Eleven spin-polarized electrons in a three-dimensional parabolic dot

N = 11 spin-polarized electrons have H = Σ½(pᵢ² + rᵢ²) + ΣV(rᵢⱼ) on ℝ³, in oscillator units, with V = 0.5/r for each of 55 pair distances r. This is Hooke's atom with ω = 4 in atomic units. E is the ground-state energy.

Bounds are rounded outwards (lower ones down, upper ones up), and the constants in the tangent bound in the safe direction. Gaps come from the printed numbers.

Filling shells gives 1 × 1.5 + 3 × 2.5 + 6 × 3.5 + 1 × 4.5 = 34.5 for V = 0, of which 33 is internal. Keeping fractions x of the internal kinetic energy and y of the trap leaves 33√(xy).

Tangent: convexity in r² gives 1/r ≥ 3/(2 × 2.75) − r²/(2 × 2.75³). Over 55 pairs that uses 11 × 0.5/2.75³ ≤ 0.26447 of the trap, so E ≥ 1.5 + 33√0.73553 + 41.25/2.75, at least 44.80.

Pairs: give them 0.05 of the kinetic energy and 0.3 of the trap, as 0.1p²/11 + 0.3r²/22 + 0.5/r each. Its levels are certified to be at least 0.3066 in odd states. So E ≥ 1.5 + 33√(0.95 × 0.7) + 55 × 0.3066 ≥ 45.27. Giving them everything, as Hall and Post do, yields 39.96.

Onsager: centre a countercharge 11 on the centre of mass, ρ = 0, filling a ball of radius 2.7. Its potential is at least 16.5(1 − ρ²/21.87)/2.7, and its self-energy is 72.6/2.7. Spreading each electron in a ball of radius 2.7/∛11 costs at most 0.9∛11/2.7. As field energy is positive, ΣV + 0.27943 × ½Σρᵢ² ≥ 0.5 × (40.333 − 8.155) up to rounding, so E ≥ 1.5 + 33√0.72057 + 16.089, at least 45.60.

From above, average the C(10, 1) determinants of least quanta at internal frequency Ω. By relative quanta q, with 1/r in units of √(Ω/2π):
q | pairs | ⟨1/r⟩ | product
1 | 549/16 | 4/3 | 45.750
3 | 155/8 | 1 | 19.375
5 | 21/16 | 5/6 | 1.094
The sum is 66.219, so the energy is 1.5 + 16.5(Ω + 1/Ω) + 13.209√Ω, and Ω = 0.83 gives E ≤ 47.11.

Relative to the shift 47.11 − 34.5, the gaps are 18% for the tangent, 15% for pairs and 12% for Onsager, so 45.60 ≤ E ≤ 47.11.

For other N:
N | free | tangent point | tangent bound | radius | Onsager | Ω | upper
5 | 12.5 | 2.45 | 14.58 | 2.45 | 14.54 | 0.9 | 15.01
10 | 30 | 2.7 | 38.61 | 2.65 | 39.19 | 0.84 | 40.49
12 | 39 | 2.8 | 51.14 | 2.75 | 52.19 | 0.83 | 53.92
22 | 86 | 3.15 | 124.52 | 3.05 | 129.93 | 0.77 | 133.83